The magnetization curve of the spin-(1, 1, ½) Heisenberg strip of corner-sharing triangles with pendant spins

Each cell n ∈ ℤ has spins aₙ, bₙ and cₙ of lengths 1, 1 and ½ (ħ = 1), and

H = H₀ − h Sᶻ_total, with H₀ = Σₙ [aₙ·bₙ + bₙ·aₙ₊₁ + 0.5 aₙ·aₙ₊₁ + 2 bₙ·cₙ].

Bound M, the ground state's Sᶻ per cell, for h ≥ 0.

Bounds on energies, M and h are rounded outwards (lower ones down, upper ones up). Widths come from the printed bounds.

Let e(h) be the ground-state energy per cell. At h = 1.6, the translates of

K = 0.5 a₁·b₁ + 0.5 a₂·b₂ + b₁·a₂ + 0.5 a₁·a₂ + 2 b₁·c₁ − 0.25 aᶻ₁ − 1.35 aᶻ₂ − 1.25 bᶻ₁ − 0.35 bᶻ₂ − 1.6 cᶻ₁

add up to H. The lowest sectors of K begin at −4.725 for total Sᶻ = −½ (35 states), −4.687 for ½ (35), −4.687 for 3/2 (26) and −4.441 for 5/2 (14). So e(1.6) ≥ −4.725.

Below, L ≤ e comes in the same way from clusters of up to seven spins, with the best added operator that cancels between translates. These are separate certificates, which are not printed, and L(1.6) = −4.6003 improves on the bound from K. A matrix-product state with ⟨H₀⟩ ≤ ε and magnetization m (both rounded safely) gives e ≤ U = ε − hm, rounded up. Reversing all spins shows that M ≥ 0 for h > 0. A ground state at h is a trial state at h′, so (h′ − h)M ≤ U(h) − L(h′), and the best h′ on each side gives the last column. A cluster certificate proves M = 2.5 for h > 5.001.

h | ε | m | U | L | proved M
0 | −3.8086 | 0 | −3.8086 | −3.862 | within ±0.48
0.4 | −3.7919 | 0.5 | −3.9919 | −3.99831 | 0.32 to 0.51
0.8 | −3.7919 | 0.5 | −4.1919 | −4.1978 | 0.483 to 0.511
1.2 | −3.7919 | 0.5 | −4.3919 | −4.3982 | 0.491 to 0.521
1.6 | −3.7919 | 0.5 | −4.5919 | −4.6003 | 0.49 to 0.61
2 | −3.5532 | 0.6215 | −4.7962 | −4.835 | 0.49 to 0.86
2.4 | −3.0929 | 0.8334 | −5.093 | −5.139 | 0.64 to 1.02
2.8 | −2.6331 | 1.0097 | −5.4602 | −5.498 | 0.80 to 1.20
3.2 | −1.8266 | 1.277 | −5.913 | −5.94 | 1.03 to 1.48
3.6 | −1.093 | 1.5 | −6.493 | −6.5028 | 1.38 to 1.55
4 | −1.093 | 1.5 | −7.093 | −7.11 | 1.47 to 1.78
4.4 | 0.3784 | 1.8524 | −7.7721 | −7.804 | 1.65 to 2.02
4.8 | 1.4695 | 2.0892 | −8.5586 | −8.578 | 1.88 to 2.36
5.2 | 3.5 | 2.5 | −9.5 | −9.5 | 2.5

The trial energy −3.7919 − 0.5h exceeds L(0.4) by at most 0.00641 and L(1.6) by at most 0.0084, so 0.5 − 0.00641/(h − 0.4) ≤ M ≤ 0.5 + 0.0084/(1.6 − h) in between. For 0.7 ≤ h ≤ 1.3, this keeps M within 0.478 to 0.528, where 1/2 is 1/5 of saturation. The trial state at h = 0.4 has, averaged over n, ⟨aᶻₙ⟩ = 0.710, ⟨bᶻₙ⟩ = −0.487, ⟨cᶻₙ⟩ = 0.277, ⟨aₙ·bₙ⟩ = −1.187, ⟨bₙ·aₙ₊₁⟩ = −1.187, ⟨aₙ·aₙ₊₁⟩ = 0.744 and ⟨bₙ·cₙ⟩ = −0.895.

The trial energy −1.093 − 1.5h exceeds L(3.2) by at most 0.047 and L(4) by at most 0.017, so 1.5 − 0.047/(h − 3.2) ≤ M ≤ 1.5 + 0.017/(4 − h) in between. For 3.7 ≤ h ≤ 3.9, this keeps M within 1.40 to 1.67, where 3/2 is 3/5 of saturation. The trial state at h = 3.6 has, averaged over n, ⟨aᶻₙ⟩ = 0.803, ⟨bᶻₙ⟩ = 0.390, ⟨cᶻₙ⟩ = 0.307, ⟨aₙ·bₙ⟩ = −0.289, ⟨bₙ·aₙ₊₁⟩ = −0.289, ⟨aₙ·aₙ₊₁⟩ = 0.841 and ⟨bₙ·cₙ⟩ = −0.468.

At h = 1.2, the rows 0.4 and 1.6 give (−3.99831 + 4.3919)/0.8 ≤ M ≤ (−4.3919 + 4.6003)/0.4. That interval depends on the cluster (a run of sites in the order a₁, b₁, c₁, a₂, …) as follows. The row a₁…b₂ beats the −4.725 of K on the same cluster, because K has only simple weights and no other added operator.

best of up to three clusters of each length, by the sum of both L | L(0.4) | L(1.6) | M(1.2) | width, as a part of saturation | time
a₁…a₂ | −4.056 | −4.863 | 0.41 to 1.18 | 31% | 0.1 s
a₁…b₂ | −4.027 | −4.636 | 0.45 to 0.62 | 6.8% | 0.3 s
c₁…b₃ | −4.02 | −4.623 | 0.46 to 0.58 | 4.8% | 0.7 s
first table (up to 7 spins) | −3.99831 | −4.6003 | 0.491 to 0.521 | 1.2% | 6 s

The rounded table can't prove an exactly flat plateau, but it limits how wide one can be. A state of magnetization M has ⟨H₀⟩ ≥ L + hM for every row of the first table. To be a ground state it must lie at or below every trial energy, which is possible only between the fields listed here for chosen values of M.

M | ⟨H₀⟩ ≥ | lowest h | highest h
1/2 | −3.7978 | (−3.7978 + 3.8086)/0.5 ≥ 0.02 | (−3.5532 + 3.7978)/(0.6215 − 0.5) ≤ 2.02
3/2 | −1.1028 | (−1.1028 + 1.8266)/(1.5 − 1.277) ≥ 3.24 | (0.3784 + 1.1028)/(1.8524 − 1.5) ≤ 4.21